Ground state of a quantum tree with eight Dirichlet ends

The wires are AB, AC, BE, CD, EF, FG, GH, AO, BO, CO, DO, DO, EO, FO, GO of length 1. On each, the Hamiltonian is −d²/dx². At an end marked O, ψ = 0. At the vertices A to H, ψ is continuous and its outgoing slopes add up to zero. Bound the lowest level λ₁.

Bounds are rounded outwards (lower ones down, upper ones up), and the tabulated energies are rounded up. Gaps come from the printed bounds.

The total length is 15, and cutting GH would isolate a part from O, so rearrangement onto an interval with one free end gives λ₁ ≥ π²/900 ≥ 0.0109.

The torsion function w solves −w″ = 1. Its vertex values, named after the vertices, obey Σ(own − neighbour's)/ℓ = Σℓ/2, summed over a vertex's wires, of lengths ℓ:

6A − 2B − 2C = 3
−2A + 6B − 2E = 3
−2A + 6C − 2D = 3
−2C + 6D = 3
−2B + 6E − 2F = 3
−2E + 6F − 2G = 3
−2F + 6G − 2H = 3
−2G + 2H = 1

So (A, B, C, D, E, F, G, H) = (868, 906, 783, 566, 935, 984, 1102, 1407)/610.

wire | ℓ | w, with x from the first end | maximum | ∫w | ∫w²
AB | 1 | 434/305 + 343x/610 − x²/2 | 1.581 at x = 343/610 | 1.537 | 2.365
AC | 1 | 434/305 + 22x/61 − x²/2 | 1.488 at x = 22/61 | 1.437 | 2.067
BE | 1 | 453/305 + 167x/305 − x²/2 | 1.635 at x = 167/305 | 1.592 | 2.537
CD | 1 | 783/610 + 44x/305 − x²/2 | 1.294 at x = 44/305 | 1.189 | 1.426
EF | 1 | 187/122 + 177x/305 − x²/2 | 1.701 at x = 177/305 | 1.656 | 2.745
FG | 1 | 492/305 + 423x/610 − x²/2 | 1.854 at x = 423/610 | 1.793 | 3.220
GH | 1 | 551/305 + x − x²/2 | 2.3066 at H | 2.140 | 4.601
AO | 1 | 434/305 − 563x/610 − x²/2 | 1.423 at A | 0.795 | 0.802
BO | 1 | 453/305 − 601x/610 − x²/2 | 1.485 at B | 0.826 | 0.867
CO | 1 | 783/610 − 239x/305 − x²/2 | 1.284 at C | 0.725 | 0.665
DO | 1 | 283/305 − 261x/610 − x²/2 | 0.9279 at D | 0.547 | 0.373
DO | 1 | 283/305 − 261x/610 − x²/2 | 0.9279 at D | 0.547 | 0.373
EO | 1 | 187/122 − 63x/61 − x²/2 | 1.533 at E | 0.850 | 0.919
FO | 1 | 492/305 − 679x/610 − x²/2 | 1.613 at F | 0.890 | 1.010
GO | 1 | 551/305 − 797x/610 − x²/2 | 1.807 at G | 0.987 | 1.247

For a positive function, the least value of −w″/w is a lower bound (Barta), so λ₁ ≥ 1/max w ≥ 0.4335. As a trial state, w gives λ₁ ≤ ∫w/∫w² ≈ 17.511/25.217, at most 0.6945.

A bound on λ₂ comes from the trace of the Green function. Between vertices it is the inverse R of the conductance matrix, and 610R has the lower triangle

A: 272
B: 104 273
C: 102 39 267
D: 34 13 89 233
E: 40 105 15 5 275
F: 16 42 6 2 110 288
G: 8 21 3 1 55 144 377
H: 8 21 3 1 55 144 377 987

Setting ψ = 0 at all vertices lowers no level, and reduces Σ1/λₙ by T = Σℓ(Rᵤᵤ + Rᵤᵥ + Rᵥᵥ)/3 = (649 + 641 + 653 + 589 + 673 + 809 + 1741 + 272 + 273 + 267 + 233 + 233 + 275 + 288 + 377)/1830 = 7973/1830. It leaves the lowest levels π² and π². So 1/λ₁ ≤ T + 1/π², or λ₁ ≥ 0.2243, and 1/λ₂ ≤ T + 2/π² − 1/0.6945, or λ₂ ≥ 0.32. That fails to clear 0.6945.

Grounding one more vertex (ψ = 0 there) gives a lowest level of at most λ₂. The new torsion function peaks at 77/34 for A, 57/26 for B, 2.292 for C, 2.303 for D, 2 for E, 3/2 for F, 1.510 for G and 1.546 for H. With F grounded it has A = 4/3, B = 5/4, C = 5/4, D = 11/12, E = 11/12, G = 1, H = 3/2 and peaks at H, so Barta gives λ₂ ≥ 0.666.

The energy of w is 17.511/25.217 ≈ 0.6944, and its variance is 15/25.217 − 0.6944² ≈ 0.1126. Temple's inequality needs λ₂ above that energy, so 0.666 is of no use with w. Each further step solves −v″ = w and replaces w by v. The table gives its energy and variance, and Temple's bound both with λ₂ ≥ 0.666 and with λ₂ ≥ 0.912, which an exact count of levels proves.

step | upper | variance | lower, with 0.666 | with 0.912 | smaller gap/upper | time so far
1 | 0.69444 | 0.1126 | no bound | 0.1768 | 75% | <1 ms
2 | 0.6516 | 0.00990 | no bound | 0.6135 | 5.8% | 2 ms
3 | 0.6342 | 0.00451 | 0.4923 | 0.6179 | 2.6% | 4 ms
4 | 0.62584 | 0.002138 | 0.5726 | 0.6183 | 1.2% | 6 ms

With the bound on λ₂ at 1.46 times the last energy, this converges slowly. On a wire of length ℓ, a solution of energy k² is fixed by its end values, which allows an exact count. The number of levels below k² is Σ⌊kℓ/π⌋ plus the number of negative Gaussian pivots of the vertex matrix with diagonal Σ cot kℓ and off-diagonals −1/sin kℓ.

Here every kℓ is below π, so only the pivots count.

k | pivots, A to H | count
0.7864 | 2.99, 2.33, 2.14, 2.06, 2.02, 2.01, 2.00, 5.2×10⁻⁵ | 0
0.7865 | 2.99, 2.33, 2.14, 2.06, 2.02, 2.01, 2.00, −0.00034 | 1

The count alone gives 0.61842 ≤ λ₁ ≤ 0.61859.